Delsarte–Yudin bounds for 19 particles on the sphere S³ with the double-Gaussian potential exp(−2.5r²) − 0.25 exp(−0.625r²)

N = 19 classical particles lie on the unit sphere in ℝ⁴, and r is the chord between two. The energy E sums exp(−2.5r²) − 0.25 exp(−0.625r²) over all 171 pairs, and E₀ is its minimum. Particles may coincide.

Bounds are rounded outwards (lower ones down, upper ones up). Gaps and the slack on the trial come from the printed bounds.

Write exp(−2.5r²) − 0.25 exp(−0.625r²) as f(t), with t = x·y = 1 − r²/2. The zonal polynomials of S³ are P₁ = t, P₂ = (4t² − 1)/3, P₃ = 2t³ − t, P₄ = (16t⁴ − 12t² + 1)/5, P₅ = (16t⁵ − 16t³ + 3t)/3, … By the addition theorem, each structure factor S_k = 1 + (2/19) Σ_pairs P_k(t) is a sum of squares. For h = Σ c_k P_k,
E = 180.5 c₀ − 9.5 h(1) + Σ_pairs (f − h) + 9.5 Σ_(k≥1) c_k S_k,
so E₀ ≥ 180.5 c₀ − 9.5 h(1) if h ≤ f and c₁, c₂, … ≥ 0. Numerically f = −0.0210 + 0.0869 P₁ + 0.204 P₂ + 0.208 P₃ + 0.143 P₄ + 0.0765 P₅ + 0.0338 P₆ + 0.0128 P₇ + 0.00422 P₈ + … No coefficient with 1 ≤ k ≤ 20 is below −10⁻⁵.

Linear programs find h, and interval arithmetic proves h ≤ f. The dual optimum (uncertified) gives a particle w partners at each contact point t, and its first negative S_k shows the least degree worth trying next.
degree | t (w) with w ≥ 0.01 | f(t) | lower bound | next S_k ≤ −0.002 (k ≤ 20) | seconds
1 | 0.261 (18) | −0.074 | −12.73 | S₂ = −3.4 | 0.02
2 | −1 (2), 0.328 (16) | −0.02, −0.073 | −11.50 | S₃ = −5.1 | 0.02
3 | −0.563 (8), 0.349 (10) | −0.035, −0.072 | −9.531 | S₄ = −1.4 | 0.08
4 | −1 (0.9), −0.424 (8.4), 0.393 (8.7) | −0.02, −0.041, −0.069 | −9.187 | S₇ = −0.19 | 0.06
7 | −0.989 (0.94), −0.42 (8.3), 0.394 (8.7) | −0.021, −0.042, −0.069 | −9.184 | – | 0.07

The best of 300 descents has, numerically, 10 kinds of site, with t from −0.998 to 0.494. Its S_k start 1×10⁻⁶, 0.0080, 0.013, 0.089, 0.64, 3.6, 0.28, 0.47. Its verified energy gives −9.184 ≤ E₀ ≤ −9.050. Random positions average −3.585, so the correlation energy (the amount that the upper bound saves) is 5.465. Relative to the correlation energy, the gap is 67% at degree 1, 45% at 2, 8.8% at 3, 2.5% at 4 and 2.5% at 7.

A short certificate is exactly
h = −0.03988 + 0.0276 P₁ + 0.1032 P₂ + 0.0879 P₃ + 0.0317 P₄,
with h ≤ f proved on 11 subintervals. It has h(1) = 0.21052 against f(1) = 0.75, so E₀ ≥ −9.199. Its slack on the trial is 0.149. From unrounded values, the S_k supply 30.9% of that, including S₂ (5.3%), S₃ (7.5%) and S₄ (18.1%). The table shares out the rest, assigning the trial's pairs to the nearest local minimum of f − h.
t | P₁, P₂, P₃, P₄ | f | h | pairs | share of slack
−1 | −1, 1, −1, 1 | −0.02048 | −0.02048 | 12 | 9.1%
−0.423 | −0.423, −0.095, 0.272, −0.127 | −0.04140 | −0.04148 | 76 | 16.4%
0.393 | 0.393, −0.127, −0.272, −0.094 | −0.06899 | −0.06905 | 83 | 43.6%

The same h gives E₀ ≥ −0.01994N² − 0.10526N for every N.
N | lower | upper
17 | −7.553 | −7.404
18 | −8.356 | −8.211
19 | −9.199 | −9.050
20 | −10.082 | −9.974
21 | −11.004 | −10.827